Two-electron density-matrix bounds for singlet cyanocarbene (HCCN) with C2–N at 2 Å, (8e, 8o)

The model geometry, chosen for the singlet, is planar Cs, with these bond lengths in Å: C1–C2 1.38; C2–N 1.18; C1–H 1.06. Angles: C1–C2–N 180°, H–C1–C2 117°. From there C2–N is set to 2 Å, the pieces moving rigidly. H is the Coulomb Hamiltonian of 8 electrons in the 8 natural orbitals of a ¹A′ CASSCF/cc-pVDZ solution, with 6 inner orbitals (6 a′) kept full. This finite model is defined by its integrals in double precision, and its lower bounds say nothing about the continuum.

Orbitals (Cs labels; main atomic weights):
1 (a′): in-plane π(C1–C2); C2 2p 32%, C1 2p 26%, C2 2s 16%
2 (a″): π(C1–C2); C2 2p 51%, C1 2p 42%
3 (a′): σ(C2–N); C2 2p 35%, N 2p 35%, C1 2p 19%
4 (a′): N 2p
5 (a″): N 2pπ
6 (a′): σ*(C2–N); N 2p 50%, C2 2p 22%
7 (a′): in-plane π*(C1–C2, C2–N); C2 2p 61%, C1 2p 25%
8 (a″): π*(C1–C2); C1 2p 50%, C2 2p 48%

The determinant Φ with occupations |22220000⟩ lies at −130.3182 hartree. E is H's lowest singlet eigenvalue, in millihartree (mEh) from there, and −E will be called the correlation energy. How closely does each positivity condition bound E, and what does it forbid?

Energy bounds are rounded outwards (lower ones down, upper ones up). The gaps and percentages that follow come from the printed numbers, and are rounded down where marked ≥.

⟨H⟩ is linear in the one- and two-electron density matrices (the moments), so its minimum under conditions that every state obeys is a lower bound, here certified in interval arithmetic. The minimizing moments are called the optimum. With annihilators a, occupations n = a†a and their total N, ⟨B†B⟩ ≥ 0 for any linear combination B of monomials aa (D), a†a† (Q) or a†a (G). For aaa (T1) or a†aa (T2), the three-electron terms cancel in ⟨B†B + BB†⟩ ≥ 0. The moments are spin-invariant, and obey the sum rules ⟨X(N − 8)⟩ = ⟨XS_z⟩ = 0 for X = 1 or a†a. So the 8 electrons form 10 singlet and 18 triplet pairs, as do the 8 holes. The 583 distinct moments fill blocks of these sizes.
operators | A′ | A″
D, Q, spin 0 | 21 | 15
D, Q, spin 1 | 13 | 15
G, spin 0 | 34 | 30
G, spin 1 | 34 | 30
T1, spin 1/2 | 85 | 83
T1, spin 3/2 | 25 | 31
T2, spin 1/2 | 260 | 252
T2, spin 3/2 | 110 | 114

Full CI (900 ¹A′ functions) gives a state Ψ with the leading weights |22220000⟩ 0.456, |22202000⟩ 0.311, |21211010⟩ 0.019, |22020200⟩ 0.012, |20220002⟩ 0.011, |22002200⟩ 0.0095 and occupations 1.858, 1.849, 1.821, 1.181, 0.842, 0.170, 0.165, 0.114. With such a weight, Φ may lie well above the Hartree–Fock determinant, which would make relative gaps look smaller. Another singlet lies at most about 0.98 mEh higher, so an optimum may resemble a mixture of states more than Ψ. Ψ proves E ≤ −214.91 and is numerically exact, so a lower bound's gap to that is its own slack. Among cheaper upper bounds, CISD (81 functions) gives −164, CISDT (289 functions) gives −173 and CISDTQ (611 functions) gives −206.3.

In the ladder, Pauli caps each spin orbital at one electron. An eigenvalue is the least value of a condition's mean square over B with coefficients of norm 1, and the last column has those below −10⁻⁵ of the next two conditions, at each optimum.
conditions | E ≥ | gap | gap over −E | seconds | eigenvalues
D | −4051 | 3836.09 | 1785% | 0.2 | Q −3.0, G −12
D+Pauli | −3806 | 3591.09 | 1671% | 0.2 | Q −1.0, G −5.9
DQ | −2413 | 2198.09 | 1023% | 0.2 | G −3.0, T1 −0.50
DG | −302.3 | 87.39 | 41% | 0.3 | Q −0.19, T1 −0.20
DQG | −282.5 | 67.59 | 31% | 0.3 | T1 −0.060, T2 −0.073
DQG+T1 | −248.8 | 33.89 | 16% | 0.9 | T2 −0.026
DQG+T2 | −234.85 | 19.94 | 9.3% | 4.7 | T1 −0.022
DQG+T1+T2 | −231.26 | 16.35 | 7.6% | 5.5 | –

D alone lets orbital 1 [in-plane π(C1–C2)] hold 2.88 electrons, and Pauli closes 6.4% of the D gap.

The D+Pauli optimum violates Q, for example on orbital 4 [N 2p]. For B = a†₄↑a†₄↓, B†B = (1−n₄↑)(1−n₄↓) = 1 − n₄↑ − n₄↓ + n₄↑n₄↓ has the mean 0.384 in Ψ, but −0.914 in that optimum. In all, Q closes 39% of the D+Pauli gap. Imposing this inequality alone gains next to nothing.

The DQ optimum violates G, for example on orbitals 4 [N 2p] and 8 [π*(C1–C2)]. For B = a†₄↑a₈↓, B†B = (1−n₄↑)n₈↓ = n₈↓ − n₄↑n₈↓ has the mean 0.024 in Ψ, but −0.691 in that optimum. In all, G closes 97% of the DQ gap. Imposing this inequality alone gives E ≥ −2410, or 0.1% of the gain from G. All of G on these 2 orbitals gives E ≥ −2410, or 0.1% of that gain.

The DG optimum violates Q, for example on orbitals 4 [N 2p] and 5 [N 2pπ]. Take B₁ = a†₅↑a†₅↓ and B₂ = a†₄↑a†₄↓.
rounded mean of | Ψ | DG
B₁†B₁ = (1−n₅↑)(1−n₅↓) = 1 − n₅↑ − n₅↓ + n₅↑n₅↓ | 0.552 | 0.101
B₂†B₂ = (1−n₄↑)(1−n₄↓) = 1 − n₄↑ − n₄↓ + n₄↑n₄↓ | 0.384 | 0.036
B₁†B₂ = a₅↓a₅↑a†₄↑a†₄↓ = a†₄↑a†₄↓a₅↓a₅↑ | −0.455 | −0.163
In the last column the cross term's size exceeds the Cauchy–Schwarz limit √(0.101×0.036) = 0.060. For B = B₁ + B₂, ⟨B†B⟩ = 0.101 + 0.036 − 2×0.163 = −0.189, against 0.026 in Ψ. In all, Q closes 23% of the DG gap. Imposing this 2×2 block alone gives E ≥ −301.1, or 6.1% of the gain from Q. All of Q on these 2 orbitals gives E ≥ −301.1, or 6.1% of that gain.

The DQG optimum violates T1, for example on orbitals 2 [π(C1–C2)], 5 [N 2pπ] and 8 [π*(C1–C2)]. For B = a₈↑a₅↑a₂↑ (braces are anticommutators), {B†, B} = n₂↑n₅↑n₈↑ + (1−n₂↑)(1−n₅↑)(1−n₈↑) = 1 − n₂↑ − n₅↑ − n₈↑ + n₂↑n₅↑ + n₂↑n₈↑ + n₅↑n₈↑ has the mean 0.009 in Ψ, but −0.040 in that optimum. In all, T1 closes 50% of the DQG gap. Imposing this inequality alone gives E ≥ −280.9, or 4.7% of the gain from T1. All of T1 on these 3 orbitals gives E ≥ −278.6, or 12% of that gain.

The DQG optimum violates T2, for example on orbitals 2 [π(C1–C2)], 4 [N 2p] and 8 [π*(C1–C2)]. For B = a†₄↓a₈↑a₂↑, {B†, B} = n₂↑(1−n₄↓)n₈↑ + (1−n₂↑)n₄↓(1−n₈↑) = n₄↓ − n₂↑n₄↓ + n₂↑n₈↑ − n₄↓n₈↑ has the mean 0.024 in Ψ, but −0.023 in that optimum. In all, T2 closes 70% of the DQG gap. Imposing this inequality alone gives E ≥ −282.3, or 0.4% of the gain from T2. All of T2 on these 3 orbitals gives E ≥ −282.3, or 0.4% of that gain.

The DQG+T1 optimum violates T2, for example on orbitals 1 [in-plane π(C1–C2)], 2 [π(C1–C2)], 3 [σ(C2–N)], 4 [N 2p] and 5 [N 2pπ]. Take B₁ = a†₄↓a₅↑a₄↑, B₂ = a†₃↓a₅↑a₃↑, B₃ = a†₁↓a₅↑a₁↑ and B₄ = a†₂↓a₅↑a₂↑.
rounded mean of | Ψ | DQG+T1
{B₁†, B₁} = n₄↑(1−n₄↓)n₅↑ + (1−n₄↑)n₄↓(1−n₅↑) = n₄↓ − n₄↑n₄↓ + n₄↑n₅↑ − n₄↓n₅↑ | 0.0303 | 0.1900
{B₂†, B₂} = n₃↑(1−n₃↓)n₅↑ + (1−n₃↑)n₃↓(1−n₅↑) | 0.0355 | 0.0433
{B₃†, B₃} = n₁↑(1−n₁↓)n₅↑ + (1−n₁↑)n₁↓(1−n₅↑) | 0.0350 | 0.0355
{B₄†, B₄} = n₂↑(1−n₂↓)n₅↑ + (1−n₂↑)n₂↓(1−n₅↑) | 0.0229 | 0.0342
{B₁†, B₂} = [n₅↑ + (1−n₅↑)]a†₃↓a†₄↑a₄↓a₃↑ = a†₃↓a†₄↑a₄↓a₃↑ | −0.0025 | −0.0253
{B₁†, B₃} = [n₅↑ + (1−n₅↑)]a†₁↓a†₄↑a₄↓a₁↑ = a†₁↓a†₄↑a₄↓a₁↑ | −0.0048 | −0.0336
{B₁†, B₄} = [n₅↑ + (1−n₅↑)]a†₂↓a†₄↑a₄↓a₂↑ = a†₂↓a†₄↑a₄↓a₂↑ | −0.0066 | −0.0474
{B₂†, B₃} = [n₅↑ + (1−n₅↑)]a†₁↓a†₃↑a₃↓a₁↑ = a†₁↓a†₃↑a₃↓a₁↑ | −0.0177 | −0.0128
{B₂†, B₄} = [n₅↑ + (1−n₅↑)]a†₂↓a†₃↑a₃↓a₂↑ = a†₂↓a†₃↑a₃↓a₂↑ | −0.0074 | −0.0110
{B₃†, B₄} = [n₅↑ + (1−n₅↑)]a†₁↑a†₂↓a₂↑a₁↓ = a†₁↑a†₂↓a₂↑a₁↓ | −0.0096 | −0.0080
For B = 2B₁ + 3B₂ + 3B₃ + 4B₄, the last column gives ⟨B†B + BB†⟩ = 4×0.1900 + 9×0.0433 + 9×0.0355 + 16×0.0342 − 12×0.0253 − 12×0.0336 − 16×0.0474 − 18×0.0128 − 24×0.0110 − 24×0.0080 = −0.1352, against 0.2023 in Ψ. In all, T2 closes 52% of the DQG+T1 gap. Imposing this 4×4 block alone gives E ≥ −248.6, or 1.1% of the gain from T2. All of T2 on these 5 orbitals gives E ≥ −248.4, or 2.3% of that gain.

The optima's moments, here and above, are uncertified. In this selection, n with no arrow counts both spins, and S is an orbital's spin.
rounded mean of | Ψ | DQG+T1+T2 | DQG+T1 | DQG | DQ
n₁ | 1.858 | 1.773 | 1.767 | 1.741 | 1.000
n₂ | 1.849 | 1.731 | 1.689 | 1.660 | 1.000
n₃ | 1.821 | 1.738 | 1.718 | 1.697 | 1.000
n₄ | 1.181 | 1.182 | 1.229 | 1.182 | 1.000
n₅ | 0.842 | 0.942 | 0.937 | 1.019 | 1.000
n₆ | 0.170 | 0.207 | 0.206 | 0.207 | 1.000
n₇ | 0.165 | 0.253 | 0.286 | 0.284 | 1.000
n₈ | 0.114 | 0.173 | 0.167 | 0.211 | 1.000
a†₅↑a†₅↓a₄↓a₄↑ | −0.455 | −0.183 | −0.149 | −0.066 | 0.000
a†₆↑a†₆↓a₃↓a₃↑ | −0.148 | −0.133 | −0.132 | −0.137 | 0.166
a†₈↑a†₈↓a₂↓a₂↑ | −0.146 | −0.135 | −0.149 | −0.155 | −0.001
S₁·S₃ | −0.027 | −0.019 | −0.019 | 0.008 | 0.305
S₂·S₅ | −0.026 | −0.079 | −0.096 | −0.109 | 0.002

So −231.26 ≤ E ≤ −214.91. CISD provably holds at least 164/282.5 ≥ 58.0% of the correlation energy by DQG, and 164/231.26 ≥ 70.9% by DQG+T1+T2.